Bounds on BHe₂⁷⁺ (line, R = 1.5 bohr) carried over from other molecules

Two electrons move in the continuum around fixed nuclei: B, He(1) and He(2) lie on a line in that order, with spacing R, where R = 1.5. In atomic units Ĥ = h₁ + h₂ + 1/r₁₂, with h = −∇²/2 − 5/r_B − 2/r_He(1) − 2/r_He(2). Energies omit the nuclear repulsion, 4/1.5 + 10/1.5 + 10/3 ≈ 12.667. The point group is C∞v, of whose rotations about the z axis only multiples of 45° are used to sort the states. How well do certified results for other charges and sizes bound the energy E of its lowest singlet and triplet, with no new integral?

Bounds are rounded outwards (lower ones down, upper ones up), with L/κ and its weighted sum rounded down. Percentages come from the printed numbers.

Let another molecule have the certified lower bound L, and fit on some of these centres when enlarged κ times. Scaling gives κT − ΣZ/r + 1/r₁₂ ≥ L/κ with its charges Z, where T is the kinetic energy. From a library of solved molecules of comparable charge and size, a linear program picks some, with weights w that use no more repulsion than Ĥ has (Σw ≤ 1), and leave a share t = 1 − Σwκ ≥ 0 of T. If charges totalling z are still missing, they and tT are bounded like a hydrogenic atom, which costs z²/t for singlets and 5z²/(8t) for triplets. Then E is at least Σ wL/κ less that cost. Each row names a molecule, its charges and the centres that it is put on, and κ is the first two centres' distance here over that in the molecule (rounded up if irrational).

singlets of diatomics | L | κ | Z at B | Z at He(1) | Z at He(2) | L/κ | w
BeLi⁵⁺ (4, 3) on B, He(1) | −16.063 | 1.5/2.5 = 0.6 | 4 | 3 | 0 | −26.772 | 0.5
BLi⁶⁺ (5, 3) on B, He(1) | −24.434 | 1.5/2.5 = 0.6 | 5 | 3 | 0 | −40.724 | 1/6
BLi⁶⁺ (5, 3) on B, He(2) | −24.434 | 3/2.5 = 1.2 | 5 | 0 | 3 | −20.362 | 1/12
N₂¹²⁺ (7, 7) on B, He(2) | −57.682 | 3/1.5 = 2 | 7 | 0 | 7 | −28.841 | 0.25
weighted sum |  | 1 | 5 | 2 | 2 | −29.0805 | 1

No charge is missing, so E ≥ −29.0805.

singlets of up to three centres | L | κ | Z at B | Z at He(1) | Z at He(2) | L/κ | w
BLiH⁷⁺ (5, 1, 3) on B, He(1), He(2) | −25.371 | 1.5/1.5 = 1 | 5 | 1 | 3 | −25.371 | 0.5
BLiH⁷⁺ (5, 3, 1) on B, He(1), He(2) | −26.724 | 1.5/1.5 = 1 | 5 | 3 | 1 | −26.724 | 0.5
weighted sum |  | 1 | 5 | 2 | 2 | −26.0475 | 1

No charge is missing, so E ≥ −26.0475. From above, the library's best singlet trial function for this shape, that of BHeH⁶⁺ (5, 2, 1) on B, He(1), He(2), with κ = 1, has T ≤ 21.993, 1/r₁₂ ≤ 2.811 and Σ1/r ≥ 9.364 at B, 1.344 at He(1) and 0.669 at He(2), so E ≤ 21.993 + (2.811 − 5·9.364 − 2·1.344 − 2·0.669) ≤ −26.042.

triplets of diatomics | L | κ | Z at B | Z at He(1) | Z at He(2) | L/κ | w
NeB¹³⁺ (10, 5) on B, He(1) | −76.907 | 1.5/1 = 1.5 | 10 | 5 | 0 | −51.272 | 1/49
BeHe⁴⁺ (4, 2) on B, He(1) | −11.689 | 1.5/3 = 0.5 | 4 | 2 | 0 | −23.378 | 9/49
BeLi⁵⁺ (4, 3) on B, He(1) | −14.909 | 1.5/2.5 = 0.6 | 4 | 3 | 0 | −24.849 | 24/49
BLi⁶⁺ (5, 3) on B, He(1) | −19.815 | 1.5/2.5 = 0.6 | 5 | 3 | 0 | −33.025 | 1/49
N₂¹²⁺ (7, 7) on B, He(2) | −57.681 | 3/1.5 = 2 | 7 | 0 | 7 | −28.841 | 2/7
weighted sum |  | 1 | 5 | 2 | 2 | −26.4255 | 1

No charge is missing, so E ≥ −26.4255.

triplets of up to three centres | L | κ | Z at B | Z at He(1) | Z at He(2) | L/κ | w
BeHeH⁵⁺ (4, 1, 2) on B, He(1), He(2) | −12.305 | 1.5/2 = 0.75 | 4 | 1 | 2 | −16.407 | 0.2
BHeH⁶⁺ (5, 1, 2) on B, He(1), He(2) | −18.204 | 1.5/1.5 = 1 | 5 | 1 | 2 | −18.204 | 0.2
BLiH⁷⁺ (5, 3, 1) on B, He(1), He(2) | −22.701 | 1.5/1.5 = 1 | 5 | 3 | 1 | −22.701 | 0.3
B₃¹³⁺ (5, 5, 5) on B, He(1), He(2) | −41.816 | 1.5/1 = 1.5 | 5 | 5 | 5 | −27.878 | 0.1
CHeH⁷⁺ (6, 1, 2) on B, He(1), He(2) | −24.602 | 1.5/1.5 = 1 | 6 | 1 | 2 | −24.602 | 0.2
weighted sum |  | 1 | 5 | 2 | 2 | −21.4407 | 1

No charge is missing, so E ≥ −21.4407. From above, the library's best triplet trial function for this shape, that of BHeH⁶⁺ (5, 2, 1) on B, He(1), He(2), with κ = 1, has T ≤ 15.065, 1/r₁₂ ≤ 0.763 and Σ1/r ≥ 5.810 at B, 2.691 at He(1) and 0.932 at He(2), so E ≤ 15.065 + (0.763 − 5·5.810 − 2·2.691 − 2·0.932) ≤ −20.468.

Solving this system directly shows the losses. In brackets is each bound's distance from the direct upper bound, relative to the ionization energy (the ion's ground energy, from a separate trial function, less this level's upper bound: −14.505 + 26.044 = 11.539 for ¹Σ⁺, −14.505 + 20.505 = 6.000 for ³Σ⁺):

spin | direct enclosure | direct, without electron repulsion | carried lower bounds | carried upper bound
singlet | [−26.0449921, −26.0449766] | −29.082 (26%) | −29.0805 (26%), −26.0475 (0.022%) | −26.042 (0.026%)
triplet | [−20.505725, −20.505387] | −21.296 (13%) | −26.4255 (99%), −21.4407 (16%) | −20.468 (0.62%)

The carried bounds alone put the triplet at least 4.6013 above the singlet.